Weighted clusters for a Kitaev–Heisenberg-type model on the honeycomb lattice, K = (1, 1), J = 0.2

Spins 1/2 with Pauli matrices σ = (X, Y, Z) sit on the infinite honeycomb lattice. Its 2D cell has four sites (A1 to A4), and A2(1,0) is A2 shifted by (1,0) cells. Each cell's six bonds form two symmetry classes:
class 1, K₁ = 1: x-bonds A1–A2(1,0), A3–A4(−1,0); y-bonds A1–A2, A3–A4 (making chains)
class 2, K₂ = 1: z-bonds A1–A4(0,−1), A2–A3 (making dimers)
H = Σ K σᵞᵢσᵞⱼ + J Σ σᵢ·σⱼ counts each bond once, with J = 0.2. Here γ is the bond's own axis. Bound the ground-state energy per site, e.

Bounds are rounded outwards (lower ones down, upper ones up). Unless stated otherwise, gaps and percentages come from the printed numbers.

Let k₁, k₂ be the means of ⟨σᵞσᵞ⟩ over each class and c₁, c₂ those of ⟨σ·σ⟩ over each class. Then e = k₁ + 0.5 k₂ + 0.2 c₁ + 0.1 c₂. A symmetry that permutes the bonds' axes permutes X, Y and Z with them, by a rotation that includes time reversal if the permutation is odd. One bond is diagonal in Bell states, with levels −1.6, −0.8, 1.2, 1.2. Term by term, e ≥ −(3/2) × 1.6 = −2.4000.

Any state bounds e from above. These repeat a unit along the given cell vectors, perhaps with commuting or disjoint gates on top, so that interval arithmetic can evaluate them on the infinite lattice.
optimized unit | repeated by | e ≤
four unentangled spins | (1,0) (0,1) | −0.8 + 10⁻⁶
four spins with 6 commuting gates exp(−iθSᶻSᶻ), one a bond, in local axes | (1,0) (0,1) | −1.1212
one 16-site cluster | (2,1) (2,−1) | −1.1083
one 16-site cluster joined by four 4-site gates | (3,−1) (1,1) | −1.1627

For Anderson's cluster bound, spread one cell's total couplings, 4 for k₁, 2 for k₂, 0.8 for c₁ and 0.4 for c₂, over the matching terms in a cluster, to make an operator W. Averaged over its symmetry copies, ⟨W⟩ = 4e in the ground state, so e ≥ λ/4 for its lowest eigenvalue λ. The weights can be tuned, and other terms added with weights that cancel over equivalent places, since neither changes that average. These are six of 41 clusters tried with tuned weights, each the best trade-off of bound and simplicity in its size range, except IV, picked as a weaker contrast:
I, A1 with its three neighbours: A1, A4(0,−1), A2, A2(1,0)
II, A1 with two of its three neighbours and four further sites: A1, A2, A2(1,0), A3, A3(1,0), A1(1,0), A1(−1,0)
III, A1 with its three neighbours and five further sites: A1, A4(0,−1), A2, A2(1,0), A3, A3(1,0), A4, A1(1,0), A1(−1,0)
IV, a hexagon with four of its six neighbours: A1, A2, A3, A4, A3(1,0), A2(1,0), A1(1,0), A1(−1,0), A4(1,0), A4(−1,0)
V, A1 with its three neighbours and seven further sites: A1, A4(0,−1), A2, A2(1,0), A3, A3(1,0), A4, A3(0,−1), A3(1,−1), A1(1,0), A1(−1,0)
VI, A1 with its three neighbours and eight further sites: A1, A4(0,−1), A2, A2(1,0), A3, A3(1,0), A4, A3(0,−1), A3(1,−1), A1(1,0), A1(−1,0), A1(0,1)

The table has certified lower bounds on e, with the number of free weights in brackets. The gap is from a row's best bound to the best trial state's energy, relative to that energy's magnitude, 1.1627.
cluster | sites | bonds by class | equal weights | tuned weights | added pair terms | added four-site terms | gap | seconds
I | 4 | 2+1 | −1.3576 | none free | none free | none free | 17% | <0.1
II | 7 | 4+2 | −1.3347 | −1.3276 (2) | −1.2920 (14) | −1.2885 (33) | 11% | 0.4
III | 9 | 6+3 | −1.3889 | −1.2987 (6) | −1.2674 (31) | not run | 9.0% | 1
IV | 10 | 8+2 | −1.3237 | −1.3138 (2) | −1.2786 (15) | not run | 10% | 0.5
V | 11 | 8+3 | −1.3257 | −1.2672 (8) | −1.2360 (55) | not run | 6.3% | 8
VI | 12 | 8+4 | −1.3008 | −1.2624 (10) | −1.2291 (69) | not run | 5.7% | 17
On VI, tuned weights close 28% of the gap from −1.3008 and added pair terms 24%. The 9 sites of III beat the 10 of IV by 0.0112.

Number the sites of VI from 1 to 12. Each row's terms share its weight evenly.
for | terms | equal weight | mean in a ground state of that W | tuned weight
k₁ | 1–3, 1–4 | 1 | −0.438 | 2.1
k₁ | 2–8, 2–9 | 1 | −0.610 | 0.45
k₁ | 3–11, 4–10 | 1 | −0.652 | 0.85
k₁ | 5–7, 6–7 | 1 | −0.489 | 0.6
k₂ | 1–2 | 0.5 | −0.457 | 0.81
k₂ | 3–5, 4–6 | 1 | −0.558 | 1.02
k₂ | 7–12 | 0.5 | −0.691 | 0.17
c₁ | 1–3, 1–4 | 0.2 | −1.367 | 0.44
c₁ | 2–8, 2–9 | 0.2 | −1.875 | 0.17
c₁ | 3–11, 4–10 | 0.2 | −2.012 | 0.16
c₁ | 5–7, 6–7 | 0.2 | −1.534 | 0.03
c₂ | 1–2 | 0.1 | −0.970 | 0.21
c₂ | 3–5, 4–6 | 0.2 | −1.287 | 0.17
c₂ | 7–12 | 0.1 | −1.696 | 0.02
Equal weights let k₁ be −0.652 on 3–11 but −0.438 on the equivalent 1–3. Tuning gives these two terms the weights 0.43 and 1.1, and both means become −0.552 in a mixture of the tuned W's lowest states. With these rounded weights, interval Cholesky factorization proves W ≥ −5.0501, so e ≥ −1.2626. The table's −1.2624 comes from a separate certificate, with the weights tuned to seven decimals.

That optimum still tells apart operators that the lattice makes equivalent. Added terms equalize the sets (a), (b) and (c) in turn, each the best of up to four tried, using 18 of the 59 further free weights.
set | added terms | mean just before its turn | weight
(a) | Z₁Z₅, Z₁Z₆ | 0.205 | 0.02
(a) | Z₁Z₈, Z₁Z₉ | 0.181 | −0.22
(a) | Z₂Z₃, Z₂Z₄ | 0.230 | 0.18
(a) | Z₃Z₇, Z₄Z₇ | 0.224 | −0.37
(a) | Z₆Z₁₀, Z₅Z₁₁ | 0.264 | 0.29
(a) | Z₅Z₁₂, Z₆Z₁₂ | 0.314 | 0.12
(a) | Z₉Z₁₀, Z₈Z₁₁ | 0.001 | −0.02
(b) | X₁X₆, Y₁Y₅ | 0.306 | 0.24
(b) | X₁X₉, Y₁Y₈ | 0.292 | −0.28
(b) | X₂X₄, Y₂Y₃ | 0.310 | 0.15
(b) | X₄X₇, Y₃Y₇ | 0.241 | −0.47
(b) | X₅X₁₁, Y₆Y₁₀ | 0.357 | 0.17
(b) | X₆X₁₂, Y₅Y₁₂ | 0.364 | 0.16
(b) | X₈X₁₁, Y₉Y₁₀ | 0.283 | 0.03
(c) | X₁X₅, Y₁Y₆ | 0.191 | −0.01
(c) | X₁X₈, Y₁Y₉ | 0.184 | −0.23
(c) | X₂X₃, Y₂Y₄ | 0.207 | 0.17
(c) | X₃X₇, Y₄Y₇ | 0.158 | −0.17
(c) | X₆X₁₀, Y₅Y₁₁ | 0.314 | 0.19
(c) | X₅X₁₂, Y₆Y₁₂ | 0.223 | 0
(c) | X₉X₁₀, Y₈Y₁₁ | 0.290 | 0.05
The 14 earlier weights are now 2.09, 0.43, 0.72, 0.76, 0.74, 1.03, 0.23, 0.51, −0.02, 0.28, 0.03, 0.14, 0.18, 0.08. With this rounding, W ≥ −4.9896, so e ≥ −1.2474, a gain of 0.0152. With unrounded weights, the three steps bring 25%, 39% and 36% of the gain. The table's −1.2291 comes from a separate certificate, with all 69 free weights tuned to seven decimals.

The best lower bound is the table's entry for VI with added pair terms, whose certificate isn't printed. So −1.2291 ≤ e ≤ −1.1627, which is 0.3627 to 0.4291 below the unentangled state's −0.8. Diagonalizing 16 sites with periods (2,1) (2,−1) gives an uncertified −1.2148.
uncertified mean | optimum of cluster VI | best trial state | difference × coefficient in e
k₁ | −0.5285 | −0.5284 | 0.0001
k₂ | −0.5151 | −0.4218 | 0.0467
c₁ | −1.5104 | −1.3613 | 0.0298
c₂ | −1.4081 | −1.5122 | −0.0104
The last column adds up to 0.0662, which differs from cluster VI's gap of 0.0664 owing to rounding.

Retuning cluster V, without added terms, at other values of J gives these bounds, beside its uncertified means:
J | e ≥ | k₁ | k₂ | c₁ | c₂
−0.4 | −1.0845 | −0.53 | −0.52 | 0.48 | 0.52
−0.2 | −0.9426 | −0.55 | −0.52 | 0.40 | 0.54
0 | −0.8204 | −0.55 | −0.55 | −0.49 | −0.58
0.4 | −1.7236 | −0.55 | −0.52 | −1.50 | −1.58
0.6 | −2.1833 | −0.54 | −0.52 | −1.52 | −1.57
1 | −3.1067 | −0.54 | −0.52 | −1.53 | −1.56
Used as a trial state at another J, the original ground state has energy e + (c₁ + 0.5 c₂)(J − 0.2), which can't be below that row's bound. Since e ≤ −1.1627, J = 1 gives c₁ + 0.5 c₂ ≥ (−3.1067 + 1.1627)/0.8 ≥ −2.430 and J = 0 gives c₁ + 0.5 c₂ ≤ (−0.8204 + 1.1627)/(−0.2) ≤ −1.711.